The size of the ground state of a hollow Gaussian well, from energies alone

In the continuum in three dimensions, H = −∇² + V(r) (ħ = 1, mass ½), with V(r) = −200r²e^(−r²). Without its wavefunction, bound the ground state's kinetic energy ⟨T⟩, ⟨r²⟩, ⟨1/r⟩, the probability P of r < 1, and the polarizability α, defined by the second-order shift −½αF² under a potential Fz. Each gap is relative to the middle of its interval.

Bounds are rounded outwards (lower ones down, upper ones up), and the least transition energy Δ is rounded down. Gaps and other percentages come from the printed numbers.

Validated node counts give −62.09755 < E < −62.097549 for the ground state, and put the lowest p level above −59.908711. So every dipole transition costs at least Δ = 2.18883. The Thomas–Reiche–Kuhn sum Σ(Eₙ − E)|⟨n|z|0⟩|² = 1 then gives ⟨r²⟩ ≤ 3/Δ ≤ 1.3706 and ⟨T⟩ ≥ 3Δ/4 ≥ 1.6416 (Bertlmann–Martin).

For any f, the ground-state energy E(δ) of H + δf is concave in δ, with slope ⟨f⟩ at 0. So ⟨f⟩ lies between (E(δ) − E)/δ and (E − E(−δ))/δ, which need only lower bounds on E(±δ) and the upper bound on E. A numerical wavefunction was used to choose the size of δ, but any δ gives valid bounds.

For f = T, which changes the mass:
δ | E(δ) above | lower | E(−δ) above | upper | gap
0.1 | −61.5710 | 5.26 | −62.6545 | 5.57 | 5.7%
0.02 | −61.989953 | 5.379 | −62.206355 | 5.441 | 1.1%
0.004 | −62.075935 | 5.403 | −62.119213 | 5.416 | 0.24%

For f = r², H − δf is unbounded below, which gives no upper bound:
δ | E(δ) above | lower
0.5 | −61.554682 | 1.0857
0.1 | −61.988604 | 1.08945
0.02 | −62.075746 | 1.09015

For f = 1/r:
δ | E(δ) above | lower | E(−δ) above | upper | gap
0.5 | −61.583560 | 1.0279 | −62.612979 | 1.0309 | 0.29%
0.1 | −61.994637 | 1.02912 | −62.200519 | 1.02970 | 0.056%
0.02 | −62.076963 | 1.02930 | −62.118139 | 1.02950 | 0.019%

For P, f is 1 inside r = 1 and 0 outside:
δ | E(δ) above | lower | E(−δ) above | upper | gap
1 | −61.6413 | 0.456 | −62.5696 | 0.473 | 3.7%
0.2 | −62.005035 | 0.4625 | −62.190691 | 0.4658 | 0.71%
0.04 | −62.078996 | 0.46382 | −62.116128 | 0.46448 | 0.14%

From ⟨T⟩ ≤ 5.416, Heisenberg's inequality gives ⟨r²⟩ ≥ 2.25/⟨T⟩ ≥ 0.41543, and its Coulomb version gives ⟨1/r⟩ ≤ √⟨T⟩ ≤ 2.3273. The first is exact for a Gaussian and the second for an exponential. At the uncertified true values, ⟨T⟩ ≈ 5.4098, ⟨r²⟩ ≈ 1.0904 and ⟨1/r⟩ ≈ 1.0294, these two inequalities miss by 62% and 126%, while the sum rule misses ⟨r²⟩ by 26% and ⟨T⟩ by 70%.

Altogether 1.09015 ≤ ⟨r²⟩ ≤ 1.3706. Since α = 2Σ|⟨n|z|0⟩|²/(Eₙ − E), Cauchy–Schwarz with the sum rule gives α ≥ ⟨r²⟩²/4.5 ≥ 0.26 (Kirkwood), and replacing each denominator by Δ gives α ≤ 2⟨r²⟩/(3Δ) ≤ 0.42.

The same steps for other parameters, each with its own small δ:
- V = −6r²e^(−r²) has Δ = 0.44176 and 0.3313 ≤ ⟨T⟩ ≤ 0.7075, so 3.180 ≤ ⟨r²⟩ ≤ 6.792, which miss the uncertified 3.5800 by 11% and 90%. Concavity gives ⟨r²⟩ ≥ 3.560, so 2.81 ≤ α ≤ 10.3.
- V = −20r²e^(−r²) has Δ = 1.9291 and 1.446 ≤ ⟨T⟩ ≤ 1.634, so 1.376 ≤ ⟨r²⟩ ≤ 1.556, which miss the uncertified 1.5190 by 9.4% and 2.4%. Concavity gives ⟨r²⟩ ≥ 1.517, so 0.511 ≤ α ≤ 0.538.
- V = −60r²e^(−r²) has Δ = 2.2625 and 1.696 ≤ ⟨T⟩ ≤ 2.795, so 0.8050 ≤ ⟨r²⟩ ≤ 1.326, which miss the uncertified 1.1931 by 33% and 11%. Concavity gives ⟨r²⟩ ≥ 1.192, so 0.315 ≤ α ≤ 0.391.